Onsager's bound for Fm³⁴⁺

In atomic units and in the continuum, 66 electrons around a fixed charge 100 have H = Σ (pᵢ²/2 − 100/rᵢ) + Σ 1/rᵢⱼ, with 2145 pairs. Bound the lowest energy E.

Final and intermediate bounds are rounded outwards (lower ones down, upper ones up), with their coefficients rounded in the safe direction. Gaps and percentages come from the printed numbers.

1. Bare shells. The repulsion is positive and can be dropped. The levels −5000/n², with 2n² places each, fill as 2, 8, 18, 32, 6, so E ≥ −5000·(2 + 8/4 + 18/9 + 32/16 + 6/25) = −41200.

2. Screened shells. Let v = δ/(e^(δr) − 1). Lowering the centrifugal 1/r² to v² + δv makes −100v solvable (Eckart), with levels −(100/n − nδ/2)²/2 for all ℓ < n. Once n²δ ≥ 200 a level counts as 0, which is higher. Their filled sum is at least
S = −(100 − δ/2)² − 4(50 − δ)² − 9(100/3 − 3δ/2)² − 16(25 − 2δ)² = −40000 + 3000δ − 177δ²/2, if δ ≥ 8, which unbinds n = 5 and leaves 6 of the 66 at zero energy.
A cloud with potential Q(1/r − v) turns p²/2 − 100/r into Q/100 of the screened operator plus 1 − Q/100 of the bare one, and each is filled separately.

3. Onsager's inequality. The kernel (1 − e^(−μr))/r < 1/r is positive definite, and completing its square about a potential u(r)/r with u(0) = 0 gives Σ 1/rᵢⱼ ≥ Σ u(rᵢ)/rᵢ − ½∫(u′² + u″²/μ²)dr − 33μ. For u = Q(1 − rv) the integral term is Q²(δ + δ³/(5μ²))(15 − π²)/36, and (15 − π²)/36 < 1/7. The best μ/δ is near (2Q²/1155)^(1/3). Here and below, the rows show the best Q from a scan of integers, and a few others.
Q = 33, μ = 1.2δ: E ≥ (33/100)S − (67/100)·41200 − (1089/7 + 1089/(35·1.2²) + 66·1.2/2)δ ≥ −40810 + 773.2δ − 29.21δ², at least −35700 for δ = 13.
Q = 49, μ = 1.6δ: E ≥ (49/100)S − (51/100)·41200 − (2401/7 + 2401/(35·1.6²) + 66·1.6/2)δ ≥ −40620 + 1047δ − 43.37δ², at least −34310 for δ = 12.
Q = 66, μ = 2δ: E ≥ (33/50)S − (17/50)·41200 − (4356/7 + 4356/(35·2²) + 66·2/2)δ ≥ −40410 + 1260δ − 58.41δ², at least −33620 for δ = 11.
Q = 76, μ = 2.2δ: E ≥ (19/25)S − (6/25)·41200 − (5776/7 + 5776/(35·2.2²) + 66·2.2/2)δ ≥ −40290 + 1348δ − 67.26δ², at least −33540 for δ = 10.

4. A trial state. For this bound, take the filling 1s² 2p⁶ 2s² 3d¹⁰ 3s² 3p⁶ 4f¹⁴ 4s² 4p⁶ 4d¹⁰ 5g⁶, which needn't be the atom's own. Average over determinants and drop exchange. By Newton's theorem each pair repels by at most ⟨1/r⟩ of its later member, so each subshell sees a point charge Z* and can be hydrogenic. Within a nodeless one there is a further factor 1 − C(4n, 2n)/16ⁿ, at most 5/8 for 1s, 0.73 for 2p, 0.78 for 3d, 0.81 for 4f and 0.83 for 5g. Some combination of hydrogenic 3d and 4d is orthogonal to the 3d already chosen, and serves as 4d with energy at most −Z*²/32; likewise for 2s, 3s, 3p, 4s and 4p.
1s²: Z* = 100 − 5/16 = 99.6875, energy −2·99.6875²/2 ≤ −9937
2p⁶: Z* = 100 − 2 − 2.5·0.73 = 96.175, energy −6·96.175²/8 ≤ −6937
2s²: Z* = 100 − 8 − 0.5 = 91.5, energy −2·91.5²/8 ≤ −2093
3d¹⁰: Z* = 100 − 10 − 4.5·0.78 = 86.49, energy −10·86.49²/18 ≤ −4155
3s²: Z* = 100 − 20 − 0.5 = 79.5, energy −2·79.5²/18 ≤ −702
3p⁶: Z* = 100 − 22 − 2.5 = 75.5, energy −6·75.5²/18 ≤ −1900
4f¹⁴: Z* = 100 − 28 − 6.5·0.81 = 66.735, energy −14·66.735²/32 ≤ −1948
4s²: Z* = 100 − 42 − 0.5 = 57.5, energy −2·57.5²/32 ≤ −206
4p⁶: Z* = 100 − 44 − 2.5 = 53.5, energy −6·53.5²/32 ≤ −536
4d¹⁰: Z* = 100 − 50 − 4.5 = 45.5, energy −10·45.5²/32 ≤ −646
5g⁶: Z* = 100 − 60 − 2.5·0.83 = 37.925, energy −6·37.925²/50 ≤ −172
The sum is −29232, and rounding up, E ≤ −29230.

Result: −33540 ≤ E ≤ −29230. Relative to the trial state's total binding, 29230, the gaps are 41.0% (no repulsion) and 14.7% (Onsager). Screening with Q = 76 closes 64.0% of the first gap.

Uncertified slack: at Q = 76 and δ = 10 the true one-particle levels are 1s² −4630, 2s² −908, 2p⁶ −902, 3s² −260, 3p⁶ −254, 3d¹⁰ −243, 4s² −79, 4p⁶ −74, 4d¹⁰ −65, 4f¹⁴ −50, 5s² −31, 5p⁴ −28. They sum to about −23088, against (19/25)S − (6/25)·41200 ≈ −24214, so step 2 loses 1126. A numerical mean field with exchange gives −30757, which is 1527 below the trial bound. That leaves 1657 of the gap 4310 to Onsager's step and that estimate's own error.

Second case. Onsager's bound for Db³⁹⁺. 66 electrons around a fixed charge 105 have H = Σ (pᵢ²/2 − 105/rᵢ) + Σ 1/rᵢⱼ, with 2145 pairs.

1. Bare shells. The levels −11025/(2n²), with 2n² places each, fill as 2, 8, 18, 32, 6, so E ≥ −(11025/2)·(2 + 8/4 + 18/9 + 32/16 + 6/25) ≥ −45430.

2. Screened shells. Their filled sum is at least
S = −(105 − δ/2)² − 4(105/2 − δ)² − 9(35 − 3δ/2)² − 16(105/4 − 2δ)² = −44100 + 3150δ − 177δ²/2, if δ ≥ 8.4, which unbinds n = 5 and leaves 6 of the 66 at zero energy.

3. Onsager's inequality. The kernel (1 − e^(−μr))/r < 1/r is positive definite, and completing its square about a potential u(r)/r with u(0) = 0 gives Σ 1/rᵢⱼ ≥ Σ u(rᵢ)/rᵢ − ½∫(u′² + u″²/μ²)dr − 33μ. The best μ/δ is near (2Q²/1155)^(1/3).
Q = 33, μ = 1.2δ: E ≥ (11/35)S − (24/35)·45430 − (1089/7 + 1089/(35·1.2²) + 66·1.2/2)δ ≥ −45020 + 773.2δ − 27.82δ², at least −39650 for δ = 14.
Q = 49, μ = 1.6δ: E ≥ (7/15)S − (8/15)·45430 − (2401/7 + 2401/(35·1.6²) + 66·1.6/2)δ ≥ −44810 + 1047δ − 41.3δ², at least −38180 for δ = 13.
Q = 66, μ = 2δ: E ≥ (22/35)S − (13/35)·45430 − (4356/7 + 4356/(35·2²) + 66·2/2)δ ≥ −44600 + 1260δ − 55.63δ², at least −37480 for δ = 11.
Q = 72, μ = 2.1δ: E ≥ (24/35)S − (11/35)·45430 − (5184/7 + 5184/(35·2.1²) + 66·2.1/2)δ ≥ −44520 + 1316δ − 60.69δ², at least −37390 for δ = 11.

4. A trial state.
1s²: Z* = 105 − 5/16 = 104.6875, energy −2·104.6875²/2 ≤ −10959
2p⁶: Z* = 105 − 2 − 2.5·0.73 = 101.175, energy −6·101.175²/8 ≤ −7677
2s²: Z* = 105 − 8 − 0.5 = 96.5, energy −2·96.5²/8 ≤ −2328
3d¹⁰: Z* = 105 − 10 − 4.5·0.78 = 91.49, energy −10·91.49²/18 ≤ −4650
3s²: Z* = 105 − 20 − 0.5 = 84.5, energy −2·84.5²/18 ≤ −793
3p⁶: Z* = 105 − 22 − 2.5 = 80.5, energy −6·80.5²/18 ≤ −2160
4f¹⁴: Z* = 105 − 28 − 6.5·0.81 = 71.735, energy −14·71.735²/32 ≤ −2251
4s²: Z* = 105 − 42 − 0.5 = 62.5, energy −2·62.5²/32 ≤ −244
4p⁶: Z* = 105 − 44 − 2.5 = 58.5, energy −6·58.5²/32 ≤ −641
4d¹⁰: Z* = 105 − 50 − 4.5 = 50.5, energy −10·50.5²/32 ≤ −796
5g⁶: Z* = 105 − 60 − 2.5·0.83 = 42.925, energy −6·42.925²/50 ≤ −221
The sum gives E ≤ −32720.

Result: −37390 ≤ E ≤ −32720. Relative to the trial state's total binding, 32720, the gaps are 38.8% (no repulsion) and 14.3% (Onsager). Screening with Q = 72 closes 63.3% of the first gap.

Uncertified slack: at Q = 72 and δ = 11 the true one-particle levels are 1s² −5127, 2s² −1023, 2p⁶ −1017, 3s² −308, 3p⁶ −302, 3d¹⁰ −289, 4s² −106, 4p⁶ −101, 4d¹⁰ −92, 4f¹⁴ −76, 5s² −47, 5p⁴ −45. They sum to about −26796, against (24/35)S − (11/35)·45430 ≈ −28101, so step 2 loses 1305. A numerical mean field with exchange gives −34376, which is 1656 below the trial bound. That leaves 1709 of the gap 4670 to Onsager's step and that estimate's own error.